Stability against breakup of charges (+3, +1, −1, −1, −2) of masses (5, 3, 3, 3, 1) in a plane

Five point charges move in a continuous plane, with H = Σ pᵢ²/2mᵢ + Σᵢ<ⱼ qᵢqⱼ/rᵢⱼ and ħ = 1. Particles 1 to 5 have charges +3, +1, −1, −1, −2 and masses 5, 3, 3, 3, 1. E is the bottom of the spectrum, at zero total momentum, with identical particles symmetric in space. Labels such as 13 name groups of particles. Is there a bound state, and by how much?

All bounds are rounded outwards (lower ones down, upper ones up), with T and the required −V rounded up. Percentages come from the printed numbers and, except the first trial function's, are rounded down.

By the HVZ theorem the continuum starts at the lowest breakup into two fragments. A trial energy proves binding only against lower bounds on those. A fragment with no attraction counts as 0, and a pair with attraction −g/r and ν = 1/mᵢ + 1/mⱼ has −2g²/ν. Triples are bounded below by a verified local energy (Barta) or by their pairs, and quadruples by a splitting into triples. Upper bounds come from Gaussians or from their own breakups. Rounded outwards:
13, 14: g = 3, ν = 8/15, energy −33.75
15: g = 6, ν = 1.2, energy −60
23, 24: g = 1, ν = 2/3, energy −3
25: g = 2, ν = 4/3, energy −6
123, 124: [−33.805, −33.750], not shown to be below its pair 13
125: [−60.099, −60.000], not shown to be below its pair 15
134: [−56.084, −55.941], at least 65% below its pair 13
135, 145: [−72.011, −71.760], at least 19% below its pair 15
234: [−3.392, −3.364], at least 12% below its pair 23
235, 245: [−6.011, −6.000], not shown to be below its pair 25
1234: [−56.229, −55.941]
1235, 1245: [−73.260, −71.764]
1345: [−79.009, −76.021]
2345: [−6.198, −6.000]

The breakups, up to symmetry, are:
fragments | their charges | energy
1345 + 2 | −1, +1 | [−79.009, −76.021]
135 + 24 | 0, 0 | [−75.011, −74.760]
1235 + 4 | +1, −1 | [−73.260, −71.764]
234 + 15 | −1, +1 | [−63.392, −63.364]
134 + 25 | +1, −1 | [−62.084, −61.941]
125 + 34 | +2, −2 | [−60.099, −60.000]
1234 + 5 | +2, −2 | [−56.229, −55.941]
235 + 14 | −2, +2 | [−39.761, −39.750]
123 + 45 | +3, −3 | [−33.805, −33.750]
2345 + 1 | −3, +3 | [−6.198, −6.000]
345 + 12 | −4, +4 | 0
The lowest is 1345 + 2. If the lowest breakup has oppositely charged fragments, their 1/r tail binds them. So it's enough to get below the breakups whose fragments aren't oppositely charged, which lie at or above −75.011 (135 + 24). The fragments 1345 + 2 already do, so the system is bound whatever a trial function gives.

A first trial function is exp(−Σ aᵢⱼrᵢⱼ²), with a₁₃ = a₁₄ = 8.0, a₁₅ = 35, a₂₃ = a₂₄ = 1.3, a₂₅ = 0.35 and the rest zero. Its kinetic energy is Σaν ≈ (2 × 8.0 × 8/15 + 35 × 1.2 + 2 × 1.3 × 2/3 + 0.35 × 4/3) ≈ 52.7. Each ⟨1/r⟩ is √(2π/Ω), where Ω is the pair's resistance in a network of conductances aᵢⱼ: Ω₁₂ = 0.3871, Ω₁₃ = Ω₁₄ = 0.1151, Ω₁₅ = 0.02833, Ω₂₃ = Ω₂₄ = 0.3940, Ω₂₅ = 0.4078, Ω₃₄ = 0.2151, Ω₃₅ = Ω₄₅ = 0.1423. The potential energy is 3 × 4.029 − 6 × 7.388 − 6 × 14.89 − 2 × 3.993 − 2 × 3.925 + 5.405 + 4 × 6.645 ≈ −105.4. The total, about −52.7, is 33% short of −79.009.

Sums of such Gaussians, symmetrized and with every aᵢⱼ locally optimized as a random search adds terms, under a growing cap on their widths, give in ball arithmetic the upper bounds U. Margins are relative, and rounded down.
Gaussians | U | margin below −79.009 | below −76.021 (no proof) | seconds
1 | −57.4 | −27.4% | −24.5% | 0.03
4 | −74.3 | −5.97% | −2.27% | 0.1
12 | −78.1 | −1.16% | 2.73% | 0.7
35 | −79.453 | 0.561% | 4.51% | 2.2
100 | −79.774 | 0.968% | 4.93% | 6.5
300 | −79.833 | 1.04% | 5.01% | 34

U first passes −79.009 with 35 Gaussians. The system is bound, by at least 0.824. A separate splitting of H into triples gives E ≥ −89.15, so the binding energy is at most 13.2.

In the last trial state (⟨1/r⟩ is rounded so as to raise the energy, and ⟨r⟩ is uncertified):
pairs | qᵢqⱼ | ⟨1/r⟩ | ⟨r⟩ | ⟨r⟩ of the pair alone
12 | +3 | 4.7542 | 0.314 | –
13, 14 | −3 | 16.018 | 0.144 | 0.0889
15 | −6 | 16.228 | 0.133 | 0.100
23, 24 | −1 | 5.5379 | 0.313 | 0.333
25 | −2 | 5.3891 | 0.324 | 0.333
34 | +1 | 8.4454 | 0.208 | –
35, 45 | +2 | 8.2407 | 0.207 | –
Its potential energy is thus V ≤ −159.65, and its kinetic energy is found to be T ≤ 96.979/m₁ + 6.2909/m₂ + 35.284/m₃ + 35.284/m₄ + 34.819/m₅. For other masses the same state, best dilated, gives E ≤ −V²/(4T). That proves binding if it's below each breakup whose fragments don't have opposite charges, since a 1/r tail binds any that do. For a fragment of three or more, lighter particles keep the lower bound, and ones f times as heavy at worst multiply it by f. For example:
change | T | E ≤ | those breakups ≥ | verdict
m₁ × 0.8 | 84.684 | −75.24 | −75.02 (135 + 24) | bound
m₁ × 1.25 | 75.956 | −83.89 | −93.02 (135 + 24) | undecided
m₂ × 0.8 | 80.359 | −79.29 | −74.68 (135 + 24) | bound
m₂ × 1.25 | 79.416 | −80.23 | −75.35 (135 + 24) | bound
m₃ × 0.8 | 82.775 | −76.98 | −75.02 (135 + 24) | bound
m₃ × 1.25 | 77.483 | −82.23 | −93.02 (135 + 24) | undecided
m₅ × 0.8 | 88.540 | −71.96 | −75.02 (135 + 24) | undecided
m₅ × 1.25 | 72.871 | −87.44 | −93.02 (135 + 24) | undecided
m₃ and m₄ × 0.8 | 85.716 | −74.33 | −74.68 (135 + 24) | undecided
m₃ and m₄ × 1.25 | 75.130 | −84.81 | −93.35 (135 + 24) | undecided
At the original masses it's enough that −V ≥ 158.85 > √(4 × 79.835 × 79.009). The repulsions add up to at most 55.68 and can only raise thresholds, so they could all be 1.4% stronger.